Bounding H² instead of H: six Pauli strings on two qubits

Each site has a spin ½ with Pauli matrices X, Y, Z, and a string is a product of these. Enclose the lowest eigenvalue E₀ of
  (a) H = X₁ + X₂ − X₁X₂ − X₁Z₂ − Y₁Z₂ − X₁Y₂
  (b) H = 2X₁ − 2X₂ − 2X₁X₂ − X₁Z₂ − 2Y₁Z₂ + 2X₁Y₂
  (c) H = −3X₁ + 2X₂ − X₁X₂ + X₁Z₂ + 2Y₁Z₂ + 3X₁Y₂

Bounds are rounded outwards (lower ones down, upper ones up). Percentages come from the rounded numbers as printed.

(a) A sum Σ aP of mutually anticommuting strings squares to Σ a², so it is at least −√(Σ a²). Splitting the terms into such groups,
  X₂ − X₁Z₂ − Y₁Z₂ ≥ −√(1 + 1 + 1) = −√3
  −X₁X₂ − X₁Y₂ ≥ −√(1 + 1) = −√2
  X₁ ≥ −1
and E₀ ≥ −1 − √2 − √3 ≥ −4.1463.

In H², only commuting pairs leave cross terms:
  2(X₁)(X₂) = 2X₁X₂
  2(X₁)(−X₁X₂) = −2X₂
  2(X₁)(−X₁Z₂) = −2Z₂
  2(X₁)(−X₁Y₂) = −2Y₂
  2(X₂)(−X₁X₂) = −2X₁
  2(−X₁X₂)(−Y₁Z₂) = 2Z₁Y₂
  2(−Y₁Z₂)(−X₁Y₂) = −2Z₁X₂
So H² = 6 + 2X₁X₂ − 2X₂ − 2Z₂ − 2Y₂ − 2X₁ + 2Z₁Y₂ − 2Z₁X₂.

Grouping again,
  −2X₂ + 2Z₁Y₂ ≤ √(4 + 4) = 2√2
  2X₁X₂ − 2Z₁X₂ − 2Z₂ − 2Y₂ ≤ √(4 + 4 + 4 + 4) = 4
  −2X₁ ≤ 2
Thus H² ≤ 12 + 2√2 and E₀ ≥ −3.8508.

For an upper bound, take the state (unnormalized, with Z = 1 on ↑):
  4|↑↑⟩ − 6|↑↓⟩ + (−3 + 2i)|↓↑⟩ + (5 + 2i)|↓↓⟩ on sites 1 and 2, with ⟨X₁⟩ = −42/47, ⟨X₂⟩ = −35/47, ⟨X₁X₂⟩ = 38/47, ⟨X₁Y₂⟩ = ⟨Y₁Z₂⟩ = 20/47, ⟨X₁Z₂⟩ = 18/47
This gives ⟨H⟩ = −42/47 − 35/47 − 38/47 − 18/47 − 20/47 − 20/47 = −173/47 ≤ −3.6808.

Hence −3.8508 ≤ E₀ ≤ −3.6808, a gap of 4.6% of the trial energy's depth below the spectrum's mean (at 0). Numerically (uncertified) E₀ ≈ −3.6853, so the lower bound has 97% of the slack.

(b) Grouping the terms,
  −2X₂ − X₁Z₂ − 2Y₁Z₂ ≥ −√(4 + 1 + 4) = −3
  −2X₁X₂ + 2X₁Y₂ ≥ −√(4 + 4) = −2√2
  2X₁ ≥ −2
and E₀ ≥ −5 − 2√2 ≥ −7.8285.

The cross terms are
  2(2X₁)(−2X₂) = −8X₁X₂
  2(2X₁)(−2X₁X₂) = −8X₂
  2(2X₁)(−X₁Z₂) = −4Z₂
  2(2X₁)(2X₁Y₂) = 8Y₂
  2(−2X₂)(−2X₁X₂) = 8X₁
  2(−2X₁X₂)(−2Y₁Z₂) = 8Z₁Y₂
  2(−2Y₁Z₂)(2X₁Y₂) = 8Z₁X₂
So H² = 21 − 8X₁X₂ − 8X₂ − 4Z₂ + 8Y₂ + 8X₁ + 8Z₁Y₂ + 8Z₁X₂. Shifting H cancels X₁X₂, X₂ and X₁: (H − 2)² = 25 − 4Z₂ + 8Y₂ − 8X₁Y₂ + 4X₁Z₂ + 8Z₁Y₂ + 8Z₁X₂ + 8Y₁Z₂.

Grouping again,
  −4Z₂ − 8X₁Y₂ + 8Z₁Y₂ ≤ √(16 + 64 + 64) = 12
  4X₁Z₂ + 8Y₁Z₂ + 8Y₂ ≤ √(16 + 64 + 64) = 12
  8Z₁X₂ ≤ 8
Thus (H − 2)² ≤ 57 and E₀ ≥ 2 − √57 ≥ −5.5499.

For an upper bound, take the state:
  (3 − 4i)|↑↑⟩ + 6|↑↓⟩ + (2 + 3i)|↓↑⟩ + (−3 − 4i)|↓↓⟩ on sites 1 and 2, with ⟨X₁⟩ = −16/33, ⟨X₂⟩ = 0, ⟨X₁X₂⟩ = 38/99, ⟨X₁Y₂⟩ = −28/33, ⟨X₁Z₂⟩ = 8/33, ⟨Y₁Z₂⟩ = 82/99
This gives ⟨H⟩ = 2·(−16/33) − 2·(38/99) − 8/33 − 2·(82/99) + 2·(−28/33) = −16/3 ≤ −5.3333.

Hence −5.5499 ≤ E₀ ≤ −5.3333, a gap of 4.1% of the trial energy's depth below the spectrum's mean (at 0). Numerically E₀ ≈ −5.3478, so the lower bound has 93% of the slack.

(c) Grouping the terms,
  −3X₁ + 2Y₁Z₂ ≥ −√(9 + 4) = −√13
  2X₂ + X₁Z₂ + 3X₁Y₂ ≥ −√(4 + 1 + 9) = −√14
  −X₁X₂ ≥ −1
and E₀ ≥ −1 − √13 − √14 ≥ −8.3473.

The cross terms are
  2(−3X₁)(2X₂) = −12X₁X₂
  2(−3X₁)(−X₁X₂) = 6X₂
  2(−3X₁)(X₁Z₂) = −6Z₂
  2(−3X₁)(3X₁Y₂) = −18Y₂
  2(2X₂)(−X₁X₂) = −4X₁
  2(−X₁X₂)(2Y₁Z₂) = −4Z₁Y₂
  2(2Y₁Z₂)(3X₁Y₂) = −12Z₁X₂
So H² = 28 − 12X₁X₂ + 6X₂ − 6Z₂ − 18Y₂ − 4X₁ − 4Z₁Y₂ − 12Z₁X₂. Shifting H cancels X₁X₂: (H − 6)² = 64 − 18X₂ − 6Z₂ − 18Y₂ + 32X₁ − 36X₁Y₂ − 12X₁Z₂ − 4Z₁Y₂ − 12Z₁X₂ − 24Y₁Z₂.

Grouping again,
  32X₁ − 12Z₁X₂ ≤ √(1024 + 144) = 4√73
  −18X₂ − 6Z₂ − 36X₁Y₂ − 4Z₁Y₂ ≤ √(324 + 36 + 1296 + 16) = 2√418
  −12X₁Z₂ − 24Y₁Z₂ − 18Y₂ ≤ √(144 + 576 + 324) = 6√29
Thus (H − 6)² ≤ 64 + 6√29 + 4√73 + 2√418 and E₀ ≥ −7.0912.

For an upper bound, take the state:
  (3 − 3i)|↑↑⟩ − 5|↑↓⟩ − 3i|↓↑⟩ + (−4 − 2i)|↓↓⟩ on sites 1 and 2, with ⟨X₁⟩ = 29/36, ⟨X₂⟩ = −1/4, ⟨X₁X₂⟩ = −1/6, ⟨X₁Y₂⟩ = −11/12, ⟨X₁Z₂⟩ = −11/36, ⟨Y₁Z₂⟩ = −19/36
This gives ⟨H⟩ = −3·(29/36) + 2·(−1/4) + 1/6 − 11/36 + 2·(−19/36) + 3·(−11/12) = −247/36 ≤ −6.8611.

Hence −7.0912 ≤ E₀ ≤ −6.8611, a gap of 3.4% of the trial energy's depth below the spectrum's mean (at 0). Numerically E₀ ≈ −6.9004, so the lower bound has 83% of the slack.